Band bottom of a tetragonal array of quantum dots with space group P4₂/n

A particle in the infinite continuum has H = −∇²/(4π²) + V. The cell is spanned by perpendicular vectors of lengths 1, 1 and 1.5. With centres in fractional coordinates, V = −6 in cubes of side 0.26 (parallel to the axes) centred at (0, 0.4, 7/8), (0, 0.6, 1/8), (0.1, 0, 5/8), (0.4, 1/2, 5/8), (1/2, 0.1, 7/8), (1/2, 0.9, 1/8), (0.6, 1/2, 3/8) and (0.9, 0, 3/8); and V = 0 elsewhere. Bound its least energy E₀.

Bounds are rounded outwards (lower ones down, upper ones up), and each term in a sum's upper bound is rounded up. Percentage widths come from the printed numbers.

The cubes fill f = 8×0.26³/1.5 ≈ 0.09374 of the cell. So ⟨V⟩ ≈ −0.5624, its variance is σ² ≈ 3.058, and −6 ≤ E₀ ≤ −0.56. Wave vectors are listed in the reciprocal basis, so exp(2πi G·r) is periodic for integers G = (h, j, l), and |G|² = h² + j² + (4/9)l². The ground state is periodic, and every wave but the constant has kinetic energy t = |G|² ≥ 4/9. Temple's bound fails, since 4/9 − 6 doesn't exceed ⟨V⟩. Capping all those t at 4/9 lowers H to 4/9 + V minus 4/9 times the projector on the constant. So E is a lower bound if 4/9 + V − E is positive, with harmonic mean at least 4/9. At E = −5.61 that mean is 1/(0.09374/(4/9 − 0.39) + 0.90626/(4/9 + 5.61)) ≈ 0.534.

The Fourier coefficients are V(G) = V f F S, where F is the product of sin x/x at x = π × side × each Cartesian component of G, and S is the mean of exp(−2πi G·r) over the centres. Let w sum |V(G)|² over a set of equivalent G, so that by Parseval the w total σ². Among the first shells, it vanishes for (0, 0, 1), (1, 0, 0), (0, 0, 2), (1, 1, 0) and (1, 1, 2). Off the constant, H ≥ t − 6, so by the Schur complement any E below −50/9 with Σ w/(t − 6 − E) ≤ ⟨V⟩ − E is a lower bound. Try E = −5.56, with F and w calculated from unrounded values:

G | count | t | F | S | w | w/(t − 0.44) ≤
(1, 0, 1) | 8 | 13/9 | 0.849 | 0.208 | 0.0788 | 0.079
(1, 1, 1) | 8 | 22/9 | 0.758 | −0.572 | 0.4754 | 0.238
(1, 0, 2) | 8 | 25/9 | 0.726 | −0.294 | 0.115 | 0.050

The remaining 2.39, or 78% of σ², has t ≥ 4 and adds at most 0.672. The total, 1.039, is under ⟨V⟩ − E ≥ 4.997, so E₀ ≥ −5.56, which beats −5.61.

Now keep all waves below t = Λ, and write [g] for a function's matrix in them. Schur's bound subtracts ([V²] − [V]²)/(Λ − 6 − E) from [V]. Capping the kinetic energy at Λ replaces [V] by [1/(Λ + V − E)]⁻¹ − Λ + E, since a positive g is at least [1/g]⁻¹. Either way, E is a lower bound if t plus that matrix has no eigenvalue below E.

waves | Λ | Ritz (upper) | Schur | capped | width/(⟨V⟩ − E₀) | time
1 | 4/9 | −0.56 | −6.11 | −5.61 | 425% | 12 ms
17 | 2 | −0.60 | −5.33 | −4.28 | 309% | 5 ms
45 | 4 | −0.90 | −4.13 | −3.10 | 185% | 8 ms
145 | 76/9 | −1.49 | −2.64 | −2.17 | 57% | 31 ms
375 | 16 | −1.71 | −1.98 | −1.92 | 18% | 0.2 s
1009 | 265/9 | −1.752 | −1.841 | −1.831 | 6.6% | 2.6 s

So −1.831 ≤ E₀ ≤ −1.752. The table's percentages take ⟨V⟩ − E₀ as 1.1896. From 145 waves on, the width falls about as Λ^−1.7. The Ritz state has kinetic energy 1.7, and 57% of its weight in the cubes, which fill 9.4%.

Second-order perturbation theory has Σw/t ≈ 0.055 + 0.194 + 0.041, plus at most 0.598. Its energy, in [−1.46, −0.85], is provably too high.

At other strengths:

V scaled by | ⟨V⟩ | capped, one wave | E₀ from 375 waves
−1 | 0.56 | 0.03 | [0.267, 0.289]
0.25 | −0.14 | −1.12 | [−0.187, −0.181]
1 | −0.56 | −5.61 | [−1.92, −1.71]
4 | −2.25 | −23.60 | [−17.9, −15.9]